Weighted clusters for the spin-1/2 Heisenberg model on the bilayer trellis lattice, J = (0.3, 0.8, 1, 0.4)

Spins 1/2 sit on the infinite bilayer trellis lattice. Its 2D cell has four sites (A1 to A4), and A1(1,0) is A1 shifted by (1,0) cells. Each cell's twelve bonds form four symmetry classes:
class 1, J₁ = 0.3: A1–A1(1,0), A2–A2(1,0), A3–A3(1,0), A4–A4(1,0) (in a layer, making chains)
class 2, J₂ = 0.8: A1–A2, A1–A2(1,0), A3–A4, A3–A4(−1,0) (in a layer, making chains)
class 3, J₃ = 1: A1–A2(0,1), A3–A4(0,−1) (in a layer, making dimers)
class 4, J₄ = 0.4: A1–A4, A2–A3 (rungs, making dimers)
H = Σ J Sᵢ·Sⱼ counts each bond once, with ħ = 1. Bound the ground-state energy per site, e.

Bounds are rounded outwards (lower ones down, upper ones up). Unless stated otherwise, gaps and percentages come from the printed numbers.

Let c₁, c₂, c₃, c₄ be the means of ⟨S·S⟩ over each class. Then e = 0.3 c₁ + 0.8 c₂ + 0.5 c₃ + 0.2 c₄. Adding angular momenta shows 2c₂ + c₃ ≥ −5/4 on a three-arm star (A1, A2, A2(1,0), A2(0,1)), 2c₁ + c₃ ≥ −5/4 on a three-arm star (A1, A1(1,0), A1(−1,0), A2(0,1)), 2c₂ + c₃ + c₄ ≥ −3/2 on a four-arm star (A1, A2, A4, A2(1,0), A2(0,1)) and 2c₁ + c₂ + c₃ ≥ −3/2 on a four-arm star (A1, A2, A1(1,0), A1(−1,0), A2(0,1)). Multiplying by 0.15, 0.05, 0.2 and 0.1 and summing gives e ≥ −0.7000.

Any state bounds e from above. These repeat a unit along the given cell vectors, perhaps with commuting or disjoint gates on top, so that interval arithmetic can evaluate them on the infinite lattice.
optimized unit | repeated by | e ≤
24 unentangled spins | (3,0) (1,−2) | −0.3125 + 10⁻⁶
24 spins with 72 commuting gates exp(−iθSᶻSᶻ), one a bond, in local axes | (3,0) (1,−2) | −0.4288
one 16-site cluster | (3,−1) (1,1) | −0.4348
one 16-site cluster joined by four 4-site gates | (2,0) (0,2) | −0.4582

For Anderson's cluster bound, spread one cell's total couplings, 1.2 for c₁, 3.2 for c₂, 2 for c₃ and 0.8 for c₄, over the matching terms in a cluster, to make an operator W. Averaged over its symmetry copies, ⟨W⟩ = 4e in the ground state, so e ≥ λ/4 for its lowest eigenvalue λ. The weights can be tuned, and other terms added with weights that cancel over equivalent places, since neither changes that average. These are six of 50 clusters tried with tuned weights, each the best trade-off of bound and simplicity in its size range, except V, picked as a weaker contrast:
I, A1 with its six neighbours: A1, A2(0,1), A4, A2, A2(1,0), A1(1,0), A1(−1,0)
II, A1 with its six neighbours and two further sites: A1, A2(0,1), A4, A2, A2(1,0), A1(1,0), A1(−1,0), A1(0,−1), A1(1,−1)
III, A1 with its six neighbours and four further sites: A1, A2(0,1), A4, A2, A2(1,0), A1(1,0), A1(−1,0), A3, A3(1,0), A1(0,−1), A1(1,−1)
IV, a triangle with eight of its ten neighbours and one further site: A1, A2, A2(1,0), A4, A2(0,1), A3, A3(1,0), A1(1,0), A1(−1,0), A1(0,−1), A1(1,−1), A2(1,−1)
V, a square with eight of its 16 neighbours: A1, A4, A3(0,1), A2(0,1), A2, A3, A1(0,1), A2(1,0), A3(1,0), A4(0,1), A1(−1,1), A4(−1,1)
VI, a triangle with its ten neighbours and one further site: A1, A2, A2(1,0), A4, A2(0,1), A3, A3(1,0), A1(1,0), A1(−1,0), A1(0,−1), A1(1,−1), A2(1,−1), A2(−1,0), A2(2,0)

The table has certified lower bounds on e, with the number of free weights in brackets. The gap is from a row's best bound to the best trial state's energy, relative to that energy's magnitude, 0.4582.
cluster | sites | bonds by class | equal weights | tuned weights | added pair terms | added four-site terms | gap | seconds
I | 7 | 3+4+1+1 | −0.7039 | −0.5325 (2) | none free | none free | 16% | 0.1
II | 9 | 4+4+3+1 | −0.6141 | −0.5256 (4) | −0.5243 (7) | −0.5237 (25) | 14% | 0.4
III | 11 | 5+6+3+3 | −0.5938 | −0.5204 (7) | −0.5186 (15) | −0.5167 (125) | 13% | 12
IV | 12 | 5+8+3+3 | −0.5715 | −0.5162 (8) | −0.5101 (18) | not run | 11% | 1
V | 12 | 4+8+2+6 | −0.6203 | −0.6119 (1) | none free | none free | 34% | 0.5
VI | 14 | 7+10+3+3 | −0.6275 | −0.5156 (10) | −0.5092 (27) | not run | 11% | 6
On VI, tuned weights close 66% of the gap from −0.6275 and added pair terms 3.8%. The 11 sites of III beat the 12 of V by 0.0952.

Number the sites of IV from 1 to 12. Each row's terms share its weight evenly.
for | terms | equal weight | mean in a ground state of that W | tuned weight
c₁ | 1–8, 1–9 | 0.48 | −0.014 | 0.767
c₁ | 2–3 | 0.24 | 0.011 | 0.294
c₁ | 6–7 | 0.24 | 0.230 | −0.002
c₁ | 10–11 | 0.24 | 0.075 | 0.141
c₂ | 1–2, 1–3 | 0.8 | −0.088 | 2.16
c₂ | 2–9, 3–8 | 0.8 | −0.368 | 0.8
c₂ | 4–6, 4–7 | 0.8 | −0.479 | −0.066
c₂ | 10–12, 11–12 | 0.8 | −0.356 | 0.306
c₃ | 1–5 | 2/3 | −0.705 | 0.858
c₃ | 2–10, 3–11 | 4/3 | −0.527 | 1.142
c₄ | 1–4 | 4/15 | −0.114 | 0.433
c₄ | 2–6, 3–7 | 8/15 | −0.225 | 0.367
Equal weights let c₂ be −0.479 on 4–6 but −0.088 on the equivalent 1–2. Tuning gives these two terms the weights −0.033 and 1.1, and both means become −0.269 in a mixture of the tuned W's lowest states. For total Sᶻ = 0, 1, 2, 3, 4, W's lowest levels are −2.0644, −2.0644, −2.0644, −2.0111, −1.5404, and no other sector goes below the least of them. With these rounded weights, interval Cholesky factorization proves W ≥ −2.0645, so e ≥ −0.5162.

That optimum still tells apart operators that the lattice makes equivalent. Added terms equalize the sets (a), (b) and (c) in turn, each the best of up to four tried, using seven of the ten further free weights.
set | added terms | mean just before its turn | weight
(a) | S·S on 1–10, 1–11 | 0.165 | 0.23
(a) | S·S on 2–5, 3–5 | 0.178 | 0.36
(a) | S·S on 2–12, 3–12 | 0.154 | −0.91
(a) | S·S on 8–11, 9–10 | 0.182 | 0.32
(b) | S·S on 4–10, 4–11 | −0.216 | 0.09
(b) | S·S on 5–6, 5–7 | −0.203 | 0.01
(b) | S·S on 6–12, 7–12 | −0.317 | −0.1
(c) | S·S on 1–6, 1–7 | 0.152 | −0.22
(c) | S·S on 2–4, 3–4 | 0.161 | 0.16
(c) | S·S on 6–9, 7–8 | 0.173 | 0.06
The twelve earlier weights are now 0.62, 0.46, 0.01, 0.11, 2.31, 0.95, −0.09, 0.03, 0.84, 1.16, 0.38, 0.42. With this rounding, W ≥ −2.0421, so e ≥ −0.5106, a gain of 0.0056. With unrounded weights, the three steps bring 57.6%, 35.6% and 6.8% of the gain. The table's −0.5101 comes from a separate certificate, with all 18 free weights tuned to seven decimals.

The best lower bound is the table's entry for VI with added pair terms, whose certificate isn't printed. So −0.5092 ≤ e ≤ −0.4582, which is 0.1457 to 0.1967 below the unentangled state's −0.3125. Diagonalizing 20 sites with periods (3,−1) (2,1) gives an uncertified −0.5046.
uncertified mean | optimum of cluster VI | best trial state | difference × coefficient in e
c₁ | 0.0161 | 0.1288 | 0.0338
c₂ | −0.2582 | −0.2742 | −0.0128
c₃ | −0.5078 | −0.4637 | 0.0221
c₄ | −0.2679 | −0.2282 | 0.0079
The last column adds up to 0.0510, which is cluster VI's gap.

Retuning cluster IV, without added terms, at other values of J₄ gives these bounds, beside its uncertified means:
J₄ | e ≥ | c₁ | c₂ | c₃ | c₄
−0.2 | −0.4960 | 0.03 | −0.27 | −0.55 | 0.15
0 | −0.4852 | 0.03 | −0.26 | −0.57 | 0.01
0.2 | −0.4946 | 0.02 | −0.26 | −0.55 | −0.17
0.6 | −0.5458 | 0.03 | −0.27 | −0.48 | −0.33
0.8 | −0.5816 | 0.02 | −0.26 | −0.46 | −0.38
1.2 | −0.6682 | −0.02 | −0.21 | −0.40 | −0.48
Used as a trial state at another J₄, the original ground state has energy e + (0.5 c₄)(J₄ − 0.4), which can't be below that row's bound. Since e ≤ −0.4582, J₄ = 1.2 gives c₄ ≥ (−0.6682 + 0.4582)/0.4 ≥ −0.525 and J₄ = −0.2 gives c₄ ≤ (−0.4960 + 0.4582)/(−0.3) ≤ 0.126.